A particle in a polyomino of 14 squares

A B C · ·
· D E F ·
· G H I J
K L M N ·

A to N are unit squares. Bound the lowest eigenvalue λ of the continuum −∇² in the lettered region, with ψ = 0 on its walls. How much does λ rise when one square is removed?

Bounds, including those on each rise, are rounded outwards (lower ones down, upper ones up). Gaps and rises come from the printed bounds.

Enlarging the region lowers λ, so the enclosing 5×4 box gives λ ≥ π²(1/25 + 1/16) ≥ 1.011. Rounding it into a disc of the same area 14 also lowers it (Faber–Krahn), so λ ≥ 2.4048²π/14 ≥ 1.297. Along a wall-to-wall chord of length ℓ, the kinetic energy is at least π²/ℓ² per unit probability. Summed over the axis-parallel chords through a point, 1/ℓ² is 1/16 + 1/16 = 1/8 in G, H, L and M; 1/16 + 1/9 = 25/144 in B, C, D, E, I and N; 1/9 + 1/9 = 2/9 in F; 1/16 + 1 = 17/16 in J and K; 1/9 + 1 = 10/9 in A. So λ ≥ π²/8 ≥ 1.233.

The inscribed 3×3 rectangle DEFGHILMN gives λ ≤ 2π²/9 ≤ 2.194. A better trial state mixes the normalized ground states of two rectangles, each extended by zero: u₁ on DEFGHILMN (3×3, level 2.194) and u₂ on BCDEGHLM (2×4, level 3.085). Where they overlap, (∫uᵢuⱼ, ∫∇uᵢ·∇uⱼ) is (0.722, 1.24) for u₁u₂. These are rounded to the safe side, and ψ = 10u₁ + 3u₂ has ∫ψ² ≥ 152.32 and ∫|∇ψ|² ≤ 321.565, so λ ≤ 2.112.

Hersch's method gives each shared edge its own number p, and adds p∫ψ² over that edge to the energy on one side and −p∫ψ² on the other, which changes nothing in total. Each square then separates into intervals with these Robin coefficients at their ends (∞ at walls), and λ is at least the lowest square's level. The table gives each interval's two coefficients and its ground state, with rounded constants and coordinates measured within the square, and adds up the exact levels, each rounded down.

square | x ends: ground state | y ends: ground state | level ≥
A | (∞, −2.86): sinh(2.84x) | (∞, ∞): sin(πy) | −8.069 + 9.869 = 1.800
B | (2.86, −0.41): sin(0.829x + 0.28) | (−0.61, ∞): sin(1.04(1−y)) | 0.687 + 1.082 = 1.769
C | (0.41, ∞): sin(1.80(1−x)) | (−1.44, ∞): sinh(1.20(1−y)) | 3.223 − 1.442 = 1.781
D | (∞, −0.46): sin(1.21x) | (−0.14, 0.61): cos(0.576y + 0.24) | 1.455 + 0.331 = 1.786
E | (0.46, 0.85): cos(1.07x − 0.40) | (−0.23, 1.44): sin(0.786(1−y) + 0.50) | 1.153 + 0.618 = 1.771
F | (−0.85, ∞): sin(0.661(1−x)) | (−0.5, ∞): sin(1.17(1−y)) | 0.436 + 1.358 = 1.794
G | (∞, −0.56): sin(1.10x) | (0.49, 0.14): cos(0.757y − 0.57) | 1.209 + 0.573 = 1.782
H | (0.56, 0.49): cos(0.982x − 0.52) | (0.69, 0.23): cos(0.902y − 0.65) | 0.963 + 0.814 = 1.777
I | (−0.49, 2.86): sin(0.730(1−x) + 0.25) | (0.92, 0.5): cos(1.11y − 0.69) | 0.532 + 1.238 = 1.770
J | (−2.86, ∞): sinh(2.84(1−x)) | (∞, ∞): sin(πy) | −8.069 + 9.869 = 1.800
K | (∞, −2.86): sinh(2.84x) | (∞, ∞): sin(πy) | −8.069 + 9.869 = 1.800
L | (2.86, −0.56): sin(0.625x + 0.22) | (∞, −0.49): sin(1.18y) | 0.390 + 1.382 = 1.772
M | (0.56, 0.42): cos(0.949x − 0.53) | (∞, −0.69): sin(0.935y) | 0.901 + 0.874 = 1.775
N | (−0.42, ∞): sin(1.25(1−x)) | (∞, −0.92): sin(0.486y) | 1.551 + 0.236 = 1.787

Hence λ ≥ 1.769, set by B. Subdividing tightens this. Each row below uses the optimal p on its grid for the lower bound, and Rayleigh–Ritz with piecewise biquadratic functions for the upper one. Graded parts grow as 1:3:5:… from both ends.

parts per side | numbers p | functions | lower | upper | gap/upper | time
1 | 18 | 37 | 1.777 | 1.886 | 5.8% | 7 ms
2 equal | 92 | 185 | 1.813 | 1.873 | 3.2% | 20 ms
4 equal | 408 | 817 | 1.839 | 1.868 | 1.6% | 50 ms
8 equal | 1712 | 3425 | 1.853 | 1.866 | 0.70% | 0.2 s
8 graded | 1712 | 3425 | 1.8585 | 1.8648 | 0.34% | 0.2 s
16 graded | 7008 | 14017 | 1.8627 | 1.8646 | 0.10% | 0.9 s

The certificate's 1.769 closes 83% of the gap between Faber–Krahn's 1.297 and the upper bound 1.8646.

Removing a square can only raise λ. The same method encloses the new level, here for seven of the squares, favouring the well-occupied ones, beside the (uncertified) probability that each held before. Rises are measured from [1.8627, 1.8646].

removed | probability | lower | upper | rise
C | 1.7% | 2.068 | 2.071 | 10% to 12%
D | 7.5% | 2.532 | 2.539 | 35% to 37%
E | 18% | 3.244 | 3.252 | 73% to 75%
G | 10% | 2.931 | 2.942 | 57% to 58%
H | 31% | 4.283 | 4.295 | 129% to 131%
I, which cuts off J | 12% | 2.799 | 2.805 | 50% to 51%
L, which cuts off K | 3.0% | 2.221 | 2.228 | 19% to 20%